Three proposed lower bounds for masses 5, 1 and 4 and charges −1, −1 and 3/2

In the 3D continuum (ħ = 1), three particles with masses 5, 1 and 4 and charges −1, −1 and 3/2 have
H = p₁²/10 + p₂²/2 + p₃²/8 + 1/r₁₂ − 3/(2r₁₃) − 3/(2r₂₃).
E is the bottom of the spectrum at zero total momentum.
Test these claims.
(a) Particle 1 has at least −5/2, and screens particle 2's attraction from 3/2 to 1/2, so E ≥ −5/2 − 0.8·(1/2)²/2.
(b) p₃² = (p₁ + p₂)² ≤ 2p₁² + 2p₂² decouples the particles, with masses 10/7 and 2/3. Dropping the repulsion, E ≥ −(10/7)·(3/2)²/2 − (2/3)·(3/2)²/2.
(c) With reduced masses 20/9 and 0.8, the cross term p₁·p₂ vanishes for s orbitals and the repulsion is positive, so E ≥ −5/2 − 0.9.

Final and intermediate bounds are rounded outwards (lower ones down, upper ones up), with their coefficients rounded in the safe direction and the masses around a fixed centre up. The gap comes from the printed bounds.

1. A trial state. Any state's mean energy bounds E from above. Put r₁₂ = x + y, r₁₃ = x + z, r₂₃ = y + z, with volume r₁₂r₁₃r₂₃ dx dy dz. For the weight exp(−αx − βy − γz), let Π = αβγ. In units of 1/Π³, the overlap (the integral of 1) is 2(α + β + γ)(αβ + αγ + βγ) − 4Π, and the integral of 1/r₁₂ is 2α²β² + (α + β + γ)Π. By parts, ψ = e^(−F) has ⟨p²⟩ = ⟨∇²F⟩/2. Take ψ = exp(−7r₁₃/2 − r₂₃/2).
ψ² has (α, β, γ) = (7, 1, 8), Π = 56 and overlap 2·16·71 − 4·56 = 2048. 1/r₁₂ gives 2·7² + 896 = 994, 1/r₁₃ gives 2·56² + 896 = 7168 and 1/r₂₃ gives 2·8² + 896 = 1024.
Then p₁² gives (7/2)·7168 = 25088, p₂² gives (1/2)·1024 = 512 and p₃² gives (7/2)·7168 + (1/2)·1024 = 25600. The kinetic energy is 0.1·25088 + (1/2)·512 + (1/8)·25600 = 5964.8 and the net attraction is −994 + (3/2)·7168 + (3/2)·1024 = 11294.
Multiplying the exponents by λ gives ⟨H⟩ ≤ 2.9125λ² − 5.5146λ. At λ ≈ 0.9467, E ≤ −5.5146²/(4·2.9125) ≤ −2.610.

2. A bound that holds. Since p₃² = (p₁ + p₂)² = 0.61p₁² − 61p₂²/39 + (100/39)(0.39p₁ + p₂)², the kinetic energy is at least that of masses 2.84 and 1.65 around a fixed centre. Without 1/r₁₂ the ground state is exp(−4.26r₁₃ − 2.475r₂₃), at −3.195 − 1.85625 = −5.05125, and the next level is 891/640 higher. The bare ground state has ⟨r₁₂⟩ = 3/8.52 + 3/4.95 − (3·4.26² + 7·4.26·2.475 + 3·2.475²)/(2·6.735³) ≤ 0.7183, so by Cauchy–Schwarz 1/r₁₂ is at least 1/0.7183 times its projector. That lifts this one state and leaves the next level where it is.
E ≥ −5.05125 + min(1/0.7183, 891/640) ≥ −3.660.

3. The claims.
(a) comes to −2.6, and is false: the trial state lies at least 0.01 below it. By Newton's theorem 1/r₂₃ is the most that a spherical cloud can repel, so this is an upper bound.
(b) comes to −2.358 (rounded down), and is false: the trial state lies at least 0.252 below it. That raises the kinetic energy, where a lower bound has to lower it.
(c) comes to −3.4, which the bounds here don't decide. The argument fails. The term (1/4)p₁·p₂ takes both signs, and a correlated state can make it negative.

Result: −3.660 ≤ E ≤ −2.610. The gap is 40.2% of the trial state's total binding, 2.610.